Testing the harmonic approximation for a quadratic-plus-quartic potential on the line

(a) A particle on the line has H = −d²/dx² + V with V = x⁴ + x²/2 (ħ²/2m = 1). E₀ is its lowest energy. Let C be the estimate of E₀ from the harmonic approximation at the minimum of V. Prove or refute the claim E₀ ≥ C.
(b) As in (a), with V = x⁴ + 2x².
(c) As in (a), with V = x⁴ + 9x².

Bounds are rounded outwards (lower ones down, upper ones up), and in the proof C is rounded towards E₀. Gaps and percentages come from the rounded numbers as printed.

(a) The ground state has no node, so work among even states. By symmetry all formulas are written for x > 0.

V is least at x = 0, where V ≈ (1/2)x², a 1-dimensional oscillator. So C = √(1/2) = √2/2 < 0.708.

For real W(x), integrating ‖ψ′ + Wψ‖² by parts gives H = A†A + U, with A = d/dx + W and U = V + W′ − W² (W(0) = 0 leaves no boundary term). As A†A ≥ 0, E₀ ≥ inf U, and a number lies under U if the difference can be written with no negative term. With W = ax, U = x⁴ + (1/2 − a²)x² + a, and inf U is largest near a = 1.17. For W = x,
  W′ = 1 and W² = x²
  U = x⁴ − x²/2 + 1
  U − 15/16 = x⁴ − x²/2 + 1/16 = (x² − 1/4)² ≥ 0
so E₀ ≥ 15/16 > 0.937. That exceeds C, so the claim is true here.

Upper bound. The mean energy of any trial state is at least E₀. The state ψ = e^(−ax²/2) has ⟨xⁿ⁺²⟩/⟨xⁿ⟩ = (n + 1)/(2a), and kinetic energy a/2. So ⟨H⟩ = a/2 + 3/(4a²) + 1/(4a), which has a minimum near a = 1.56, and a = 3/2 gives E₀ ≤ 3/4 + 1/3 + 1/6 = 5/4 = 1.25.

A more flexible state does better. Take ψ = (1 + 2x²/3)φ with φ = e^(−7x²/6), so that ψ′/φ = −14x³/9 − x. Averaging over the normalized φ², ⟨xⁿ⁺²⟩/⟨xⁿ⟩ = 3(n + 1)/14, so ⟨x²⟩ = 3/14, ⟨x⁴⟩ = 27/196, ⟨x⁶⟩ = 405/2744 and ⟨x⁸⟩ = 1215/5488. Then
  norm = ⟨4x⁴/9 + 4x²/3 + 1⟩ = 3/49 + 2/7 + 1 = 66/49
  kinetic = ⟨196x⁶/81 + 28x⁴/9 + x²⟩ = 5/14 + 3/7 + 3/14 = 1
  potential = ⟨4x⁸/9 + 14x⁶/9 + 5x⁴/3 + x²/2⟩ = 135/1372 + 45/196 + 45/196 + 3/28 = 228/343
and E₀ ≤ (1 + 228/343)/(66/49) = 571/462 < 1.236.

So 0.937 ≤ E₀ ≤ 1.236, a gap of 24% of the zero-point energy. Numerically (uncertified) E₀ ≈ 1.2333. On the same scale the lower bound misses it by 24%, and the upper bounds 1.250 and 1.236 by 1.4% and 0.22%. C ≈ 0.7071 lies below the numerical E₀ by 43% of that scale.

(b) V is least at x = 0, where V ≈ 2x², a 1-dimensional oscillator. So C = √2 < 1.41422.

With W = ax, U = x⁴ + (2 − a²)x² + a, and inf U is largest near a = 1.62. For W = 3x/2,
  W′ = 3/2 and W² = 9x²/4
  U = x⁴ − x²/4 + 3/2
  U − 95/64 = x⁴ − x²/4 + 1/64 = (x² − 1/8)² ≥ 0
so E₀ ≥ 95/64 > 1.48437. That exceeds C, so the claim is true here.

Upper bound. The state ψ = e^(−ax²/2) has ⟨xⁿ⁺²⟩/⟨xⁿ⟩ = (n + 1)/(2a), and kinetic energy a/2. So ⟨H⟩ = a/2 + 3/(4a²) + 1/a, which has a minimum near a = 1.89, and a = 9/5 gives E₀ ≤ 9/10 + 25/108 + 5/9 = 911/540 < 1.68704.

A more flexible state does better. Take ψ = (1 + x²/2)φ with φ = e^(−21x²/16), so that ψ′/φ = −21x³/16 − 13x/8. Averaging over the normalized φ², ⟨xⁿ⁺²⟩/⟨xⁿ⟩ = 4(n + 1)/21, so ⟨x²⟩ = 4/21, ⟨x⁴⟩ = 16/147, ⟨x⁶⟩ = 320/3087 and ⟨x⁸⟩ = 1280/9261. Then
  norm = ⟨x⁴/4 + x² + 1⟩ = 4/147 + 4/21 + 1 = 179/147
  kinetic = ⟨441x⁶/256 + 273x⁴/64 + 169x²/64⟩ = 5/28 + 13/28 + 169/336 = 55/48
  potential = ⟨x⁸/4 + 3x⁶/2 + 3x⁴ + 2x²⟩ = 320/9261 + 160/1029 + 16/49 + 8/21 = 8312/9261
and E₀ ≤ (55/48 + 8312/9261)/(179/147) < 1.67807.

So 1.48437 ≤ E₀ ≤ 1.67807, a gap of 12% of the zero-point energy. Numerically (uncertified) E₀ ≈ 1.677826. On the same scale the lower bound misses it by 12%, and the upper bounds 1.68704 and 1.67807 by 0.55% and 0.015%. C ≈ 1.414214 lies below the numerical E₀ by 16% of that scale.

(c) V is least at x = 0, where V ≈ 9x², a 1-dimensional oscillator. So C = 3.

With W = ax, U = x⁴ + (9 − a²)x² + a, and inf U is largest near a = 3.05. For W = 49x/16,
  W′ = 49/16 and W² = 2401x²/256
  U = x⁴ − 97x²/256 + 49/16
  U − 1209/400 = x⁴ − 97x²/256 + 1/25 = (x² − 1/5)² + 27x²/1280 ≥ 0
so E₀ ≥ 1209/400 = 3.0225. That exceeds C, so the claim is true here.

Upper bound. The state ψ = e^(−ax²/2) has ⟨xⁿ⁺²⟩/⟨xⁿ⟩ = (n + 1)/(2a), and kinetic energy a/2. So ⟨H⟩ = a/2 + 3/(4a²) + 9/(2a), which has a minimum near a = 3.15, and a = 16/5 gives E₀ ≤ 8/5 + 75/1024 + 45/32 = 15767/5120 < 3.0795.

So 3.0225 ≤ E₀ ≤ 3.0795, a gap of 1.9% of the zero-point energy. Numerically (uncertified) E₀ ≈ 3.07859. On the same scale the lower bound misses it by 1.8%, and the upper by 0.030%. C = 3 lies below the numerical E₀ by 2.6% of that scale.